Choosing N-representability conditions beyond P, Q and G: one N=N bond and one lone pair of the molecule [SiH3]NCN=NCl with its C–N4–N5–Cl dihedral at 30°

The molecule CH₆ClN₃Si (SMILES [SiH3]NCN=NCl, with its heavy atoms numbered from the left), turned about its N4–N5 bond so that the dihedral C–N4–N5–Cl is 30° (from 1°). Bond lengths in Å: N4–N5 1.17. We keep 6 electrons in 5 localized RHF/6-31G orbitals, and freeze the other 58. Filled in the mean field: 1 = σ(N4–N5), 2 = sp(N4), 3 = π(N4–N5). Empty: 4 = π*(N4–N5), 5 = σ*(N4–N5).

H = Σ h_pq E_pq + ½ Σ (pq|rs)(E_pq E_rs − δ_qr E_ps), where E_pq = a_p†a_q + b_p†b_q, and a and b annihilate up and down electrons. Our bounds are for this finite model, defined by these rounded integrals, with h_pq = h_qp, (pq|rs) = (qp|rs) = (rs|pq) and all others zero. Repulsion integrals under 3 were replaced by their mean field. All energies are in millihartree.
h11 = −4435, h22 = −3335, h33 = −3216, h44 = −2917, h55 = −2766, h12 = −181, h14 = −19, h15 = −187, h23 = 2, h24 = −6, h25 = −99, h34 = −231, h35 = 12, h45 = −14
(11|11) = 894, (11|22) = 540, (11|33) = 609, (11|44) = 607, (11|55) = 797, (22|22) = 731, (22|33) = 479, (22|44) = 510, (22|55) = 555, (33|33) = 541, (33|44) = 551, (33|55) = 589, (44|44) = 583, (44|55) = 612, (55|55) = 775
(12|12) = 34, (13|13) = 70, (14|14) = 29, (15|15) = 182, (23|23) = 33, (24|24) = 42, (25|25) = 35, (34|34) = 179, (35|35) = 31, (45|45) = 45
(11|12) = 3, (11|14) = 5, (11|15) = −4, (11|23) = 3, (11|24) = 3, (11|25) = 44, (11|34) = −3, (11|35) = −7, (22|12) = 40, (22|14) = 3, (22|15) = 109, (22|34) = 137, (22|45) = 7, (33|12) = 8, (33|15) = −4, (33|25) = 21, (33|34) = −4, (33|35) = −5, (44|12) = 7, (44|15) = 5, (44|25) = 17, (44|34) = 5, (55|12) = 3, (55|14) = 5, (55|15) = 3, (55|25) = 29, (55|35) = −4
(12|15) = 20, (12|25) = 19, (12|34) = 17, (13|15) = −6, (13|23) = 16, (13|24) = 26, (13|34) = −9, (13|45) = 50, (14|23) = 14, (14|24) = 9, (14|35) = 30, (15|25) = −13, (15|34) = 138, (15|45) = 6, (23|24) = 34, (23|35) = 11, (23|45) = 11, (24|34) = −4, (24|35) = 7, (24|45) = 18, (25|34) = −15, (34|45) = 4

How cheaply can we bound the energy E of the lowest singlet to within 0.4? The variational 2-RDM (two-electron reduced density matrix) lower bound, or bootstrap, is a semidefinite program. Its unknowns are the one- and two-body moments (expectation values), and it minimizes ⟨H⟩ under conditions that the true state meets. The moments that it finds, the minimizer, need not be those of any state. They can be taken real, and averaged over spin rotations. We start with the sum rules ⟨N⟩ = 6, ⟨E_pq N⟩ = 6⟨E_pq⟩ and ⟨S²⟩ = 0, and with ⟨O†O⟩ ≥ 0 for every O that removes two electrons (the P condition), adds two (Q) or moves one (G). At each step we try further conditions, going on to larger ones, up to a limit, if none gains much. We shortlist them by their results, and from that list keep the cheapest that meets the target, or else the cheapest that gains at least two thirds as much as the best.

For orbital 1, say, α1 = a1†a1, β1 = b1†b1, α1′ = 1 − α1, n1 = E11, m1 = 2 − n1, S1 is its spin, and z1, s1 and d1 project on zero, single and double occupation. A configuration lists the number of electrons in each orbital. The upper bound comes from a truncated configuration-interaction (CI) trial state, here CI in the configurations 22200, 22020, 12111, 02202, 20220, 21111, 02022, 20202, 22002, 02220, 11202 and 10221, at −13635.913. Its main configurations, with their weights rounded down, are 22200 95.5%, 22020 3.2%, 12111 0.77%, 02202 0.24%, 20220 0.11%, 21111 0.04%. We build several such states with the help of full CI, which is affordable here, and pick one with a small error. Full CI also guides the search, by showing how much is left to gain. Numbers are computed in floating point unless they are called proved. Proved bounds are rounded outwards. Unproved energies and gains can be off by 1 in their last digit, as we round them so that they add up. Working uses the printed numbers, an expectation value given without working uses the unrounded moments, and a 0 may be a small number rounded.

Step 1. P, Q and G give −13638.082, which leaves a gap of 2.169. We show a few of the moments, rounded, in units of 10⁻⁴. We mostly pick ones that differ a lot from the trial state's, or that a test below depends on.
moment | meaning | trial state | minimizer
m3 | holes in π(N4–N5) | 736 | 786
n4 | electrons in π*(N4–N5) | 759 | 810
z1 | σ(N4–N5) empty | 28 | 33
m1n5 | holes in σ(N4–N5) times electrons in σ*(N4–N5) | 186 | 215
S1·S4 | spin correlation of σ(N4–N5) and π*(N4–N5) | 18 | 26
E43² | a pair from π(N4–N5) to π*(N4–N5) | −3529 | −3668
E51² | a pair from σ(N4–N5) to σ*(N4–N5) | −1022 | −1125
Against the trial state, the minimizer changes the terms of H that move no electrons by +3.81. Among the others, it saves most on moving a pair from π(N4–N5) to π*(N4–N5) (−2.50), then a pair from σ(N4–N5) to σ*(N4–N5) (−1.88), then two electrons from σ(N4–N5) and π(N4–N5) to π*(N4–N5) and σ*(N4–N5) (−0.86).

To find the numbered tests, we scan thousands of simple inequalities at the minimizer, and pick a few that it breaks, favouring short ones with a large estimated gain.

(1) The spin of π*(N4–N5) can couple to σ(N4–N5) only while that holds one electron, and S1·S4 is −¾ in a singlet and ¼ in a triplet. So S1·S4 ≤ ¼ s1.
⟨¼ s1 − S1·S4⟩ = ¼(75) − 26 = −7.25, which is impossible. The trial state gives 1.1.

(2) X = n5 − m1, the electrons in σ(N4–N5) and σ*(N4–N5) less 2, takes integer values, so X² ≥ X.
⟨X⟩ = ⟨n5 − m1⟩ = 158 − 140 = 18
⟨X²⟩ = ⟨m1 + n5 + 2 z1 + 2 d5 − 2 m1n5⟩ = 140 + 158 + 2(33) + 2(38) − 2(215) = 10
⟨½X(X − 1)⟩ = ½(10) − ½(18) = −4, which is impossible. The trial state gives 6. Mixing in 4/10 ≈ 40% of the trial state would repair it, so alone it can close at most that much of the gap.

Erdahl's T1 condition is ⟨O†O + OO†⟩ ≥ 0 for any sum O of products of three annihilators. The three-body terms cancel. T2 is like T1, but for products of a creator followed by two annihilators. Braces limit O to some orbitals. Three sets in braces give the orbitals for each of O's three factors. Doublet or quartet limits O to that spin. We can ask that a few orbitals have a positive reduced density matrix, with only the electron numbers and spins that the other orbitals can complete. Its higher moments are new unknowns, shared with any other condition on those orbitals.
A condition's cost is its number of Lagrange multipliers: one for an equation or inequality, and r(r + 1)/2 for each spin block with r rows, which makes 1000 for P, Q and G. Its least eigenvalue is that of its matrix at the current minimizer, in the moments' units, with a row for each distinct product of operators. Its gain is the rise in the bound when we add it and solve again. A density matrix has a row for each allowed state. Higher moments are chosen to make the least eigenvalue as large as possible, even where kept conditions share them.
To search for good orbitals for a type of condition, we estimate the gains of many choices, solve with up to three of the most promising, and list the best. Other candidates may just take the orbitals of a numbered test. In all we solve with 16 conditions, and list 8.
condition | cost | least eigenvalue | gain
(2) alone | 1 | – | 0.045
(2) for every choice of orbitals | 10 | – | 0.045
density matrix of {1,4} | 15 | −4.3 | 0.059
(1) for every choice of orbitals | 20 | – | 0.058
T1 on {1,2,5} | 37 | −4.5 | 0.137
quartet T2 on {1,2,3} | 45 | −4.3 | 0.138
density matrix of {1,2,5} | 91 | −0.80 | 0.430
T2 on {1,2,3}†{5}{1,2} | 99 | −6.4 | 0.221
We keep the density matrix of {1,2,5}, and the gap falls to 1.739.

Step 2. The unit is now 10⁻⁵.
moment | meaning | trial state | minimizer
n4 | electrons in π*(N4–N5) | 7587 | 8029
z1 | σ(N4–N5) empty | 277 | 341
z3 | π(N4–N5) empty | 3271 | 3553
m3n4 | holes in π(N4–N5) times electrons in π*(N4–N5) | 13841 | 14850
E43² | a pair from π(N4–N5) to π*(N4–N5) | −35286 | −36686

(3) W = 8 S1·S5 + 5 S1·S3 vanishes unless σ(N4–N5) has an unpaired electron. If only orbital 5 has one too, W ≥ −6, and if only 3 has, W ≥ −15/4. If both have, W is 13/4 in the quartet and −27/4 or ¼ in the doublets. So W ≥ −(27/4) s1.
⟨(27/4) s1 + 8 S1·S5 + 5 S1·S3⟩ = (27/4)(728) + 8(−454) + 5(−304) = −238, which is impossible. The trial state gives 94.

(4) The spin of π(N4–N5) can't pair fully with σ(N4–N5) and π*(N4–N5) at once. They have spin j ≤ 1, and its product with a spin ½ is at least −(j + 1)/2. So S3·(S1 + S4) ≥ −s3.
⟨s3 + S1·S3 + S3·S4⟩ = 675 + (−304) + (−427) = −56, which is impossible. The trial state gives 25.2. So alone it can close at most 56/81.2 ≈ 69% of the gap.

We solve with 15 conditions, and list 8.
condition | cost | least eigenvalue | gain
(4) alone | 1 | – | 0.024
(4) for every choice of orbitals | 30 | – | 0.035
T1 on {3,4,5} | 37 | −24 | 0.007
quartet T2 on {1,3,4} | 45 | −55 | 0.084
T2 on {1,3}†{3}{4,5} | 46 | −38 | 0.050
(3) for every choice of orbitals | 60 | – | 0.050
density matrix of {1,3,4} | 91 | −9.7 | 0.177
density matrices of {1,3,4} and {1,4,5} | 182 | −9.7 | 0.321
We keep the density matrices of {1,3,4} and {1,4,5}, and the gap falls to 1.418.

Step 3. The unit is now 10⁻⁴.
moment | meaning | trial state | minimizer
n4 | electrons in π*(N4–N5) | 759 | 787
z3 | π(N4–N5) empty | 327 | 346
m3n4 | holes in π(N4–N5) times electrons in π*(N4–N5) | 1384 | 1449
E43² | a pair from π(N4–N5) to π*(N4–N5) | −3529 | −3597
E51² | a pair from σ(N4–N5) to σ*(N4–N5) | −1022 | −1079

(5) This tests the amplitude for moving two electrons from σ(N4–N5) and π*(N4–N5) to π(N4–N5) and σ*(N4–N5) with the T2 operators u = b1†a3a4, v = b3†a3a5, w = b1†a1a5 and x = b3†a1a4, writing (u,v) for ⟨u†v + vu†⟩.
(u,u) = ⟨β1′α3α4 + β1α3′α4′⟩ = ⟨α3′ − β1′α3′ + β1′α4 − α3′α4⟩ = 380 − 34 + 33 − 376 = 3
(v,v) = ⟨α3β3′α5 + α3′β3α5′⟩ = ⟨α3′ − α3′β3′ − α3′α5 + β3′α5⟩ = 380 − 346 − 25 + 34 = 43
(w,w) = ⟨α1β1′α5 + α1′β1α5′⟩ = ⟨α1′ − α1′β1′ − α1′α5 + β1′α5⟩ = 70 − 32 − 66 + 36 = 8
(x,x) = ⟨α1β3′α4 + α1′β3α4′⟩ = ⟨α1′ − α1′β3′ − α1′α4 + β3′α4⟩ = 70 − 34 − 22 + 349 = 363
(u,v) = ⟨−a5†b1†b3a4⟩ = 17
(u,w) = ⟨a1†a5†a4a3⟩ = −4
(u,x) = ⟨−a3†b3†b1a1⟩ = −22
(v,w) = ⟨−a1†b3†b1a3⟩ = −17
(v,x) = ⟨a3†a5†a4a1⟩ = −119
(w,x) = ⟨−a5†b3†b1a4⟩ = 43
For O = 5u − 5v − 3w − x, (O,O) = 25(3) + 25(43) + 9(8) + 363 − 50(17) − 30(−4) − 10(−22) + 30(−17) + 10(−119) + 6(43) = −367, which is impossible. The trial state gives 112. So alone it can close at most 367/479 ≈ 77% of the gap.

We solve with 20 conditions, and list 9.
condition | cost | least eigenvalue | gain
(5) alone | 1 | – | 0.128
T1 on {1,2,3} | 37 | 9545 | 0.000
quartet T2 on {1,2,3} | 45 | 0.26 | 0.000
density matrix of {1,2,3} | 91 | −0.07 | 0.123
density matrices of {1,2,4} and {2,3,5} | 182 | −0.39 | 0.049
T1 on {1,3,4,5} | 220 | −5.9 | 0.076
T2 on {3,4}†{3,4}{1,2,5} | 378 | −7.6 | 0.319
quartet T2 on {1,2,3,4,5}†{1,4,5}{3,4,5} | 465 | −13 | 0.469
density matrix of {1,3,4,5} | 475 | −1.2 | 0.818
We keep the density matrix of {1,3,4,5}, and the gap falls to 0.600.

Step 4.
moment | meaning | trial state | minimizer
m2 | holes in sp(N4) | 33 | 38
n5 | electrons in σ*(N4–N5) | 144 | 153
z3 | π(N4–N5) empty | 327 | 330
E51E43 | electrons from σ(N4–N5) to σ*(N4–N5) and from π(N4–N5) to π*(N4–N5) | −1593 | −1616
E52E34 | electrons from sp(N4) to σ*(N4–N5) and from π*(N4–N5) to π(N4–N5) | −92 | −119
Against the trial state, the minimizer changes the terms of H that move no electrons by +1.27. Among the others, it saves most on moving two electrons from σ(N4–N5) and π(N4–N5) to π*(N4–N5) and σ*(N4–N5) (−0.57), then two electrons from sp(N4) and π(N4–N5) to π*(N4–N5) and σ*(N4–N5) (−0.44), then a pair from sp(N4) to σ*(N4–N5) (−0.22).

(6) This tests the amplitude for moving two electrons from sp(N4) and π*(N4–N5) to π(N4–N5) and σ*(N4–N5) with the T2 operators u = b3†a3a4, v = b5†a4a5, w = b1†a2a4 and x = b2†a3a5.
(u,u) = ⟨α3β3′α4 + α3′β3α4′⟩ = ⟨α3′ − α3′β3′ − α3′α4 + β3′α4⟩ = 370 − 330 − 364 + 333 = 9
(v,v) = ⟨α4α5β5′ + α4′α5′β5⟩ = ⟨β5 + α4α5 − α4β5 − α5β5⟩ = 76 + 14 − 36 − 33 = 21
(w,w) = ⟨β1′α2α4 + β1α2′α4′⟩ = ⟨α2′ − β1′α2′ + β1′α4 − α2′α4⟩ = 19 − 1 + 30 − 15 = 33
(x,x) = ⟨β2′α3α5 + β2α3′α5′⟩ = ⟨α3′ − β2′α3′ + β2′α5 − α3′α5⟩ = 370 − 2 + 4 − 20 = 352
(u,v) = ⟨a3†b5†b3a5⟩ = −12
(u,w) = ⟨−a2†b3†b1a3⟩ = 1
(u,x) = ⟨−a5†b3†b2a4⟩ = 6
(v,w) = ⟨a2†b5†b1a5⟩ = −11
(v,x) = ⟨−a3†b5†b2a4⟩ = 33
(w,x) = 0
For O = 12u + 9v + 2w − x, (O,O) = 144(9) + 81(21) + 4(33) + 352 + 216(−12) + 48(1) − 24(6) + 36(−11) − 18(33) − 4(0) = −197, which is impossible. The trial state gives 55. So alone it can close at most 197/252 ≈ 78% of the gap.

We solve with 13 conditions, and list 6.
condition | cost | least eigenvalue | gain
(6) alone | 1 | – | 0.009
(6) with any coefficients | 10 | −0.81 | 0.010
density matrix of {1,2,3} | 91 | 0.01 | 0.128
T1 on {2,3,4,5} | 220 | −2.0 | 0.042
quartet T2 on {2,3,4,5} | 300 | −1.7 | 0.059
T2 on {2,3,4,5}†{3,4}{4,5} | 484 | −0.53 | 0.009
We keep the density matrix of {1,2,3}, and the gap falls to 0.472.

Step 5.
moment | meaning | trial state | minimizer
m2 | holes in sp(N4) | 33 | 38
n5 | electrons in σ*(N4–N5) | 144 | 150
m2n5 | holes in sp(N4) times electrons in σ*(N4–N5) | 14 | 20
E51E43 | electrons from σ(N4–N5) to σ*(N4–N5) and from π(N4–N5) to π*(N4–N5) | −1593 | −1605
E52E43 | electrons from sp(N4) to σ*(N4–N5) and from π(N4–N5) to π*(N4–N5) | 413 | 475

We solve with 8 conditions, and list 3.
condition | cost | least eigenvalue | gain
T1 on {2,3,4,5} | 220 | −0.54 | 0.002
quartet T2 on {2,3,4,5} | 300 | −0.95 | 0.018
density matrix of {1,2,4,5} | 475 | −0.05 | 0.097
The last addition has cut the gain of T1 on {2,3,4,5} from 0.042 to 0.002. We keep the density matrix of {1,2,4,5}, and the gap falls to 0.375.

T2′ extends T2 by letting each of its two squares add its own single annihilators, on any of the same orbitals, to O.
These five additions cost 1314, and meet the target. Leaving out each addition in turn would lose 0.000, 0.000, 0.647, 0.000 and 0.097. So the density matrices of {1,3,4} and {1,4,5}, the costliest that the target can spare, could now be dropped, which would save 182 and leave a gap of 0.375. For comparison, P, Q and G would leave 0.853 with all of T1 at a cost of 875, or 0.197 with all of T2′ at a cost of 10455.

For the conditions that we kept, the Lagrange multipliers write H as a constant plus terms with nonnegative expectation values (a sum-of-squares certificate, too long to print). Rounding them and the trial state, checking in exact arithmetic and rounding the result outwards proves −13636.289 ≤ E ≤ −13635.913.
Evaluating the certificate in the trial state shows where the remaining gap is, rounded so as to add up: 0.011 in P, 0.041 in Q, 0.143 in G, 0.004 in the density matrix of {1,2,5}, 0.003 in the density matrices of {1,3,4} and {1,4,5}, 0.129 in the density matrix of {1,3,4,5} and 0.044 in the density matrix of {1,2,4,5}. The other condition has under 0.001. Full CI gives −13636.091, so 0.178 of the gap is the trial state's own error.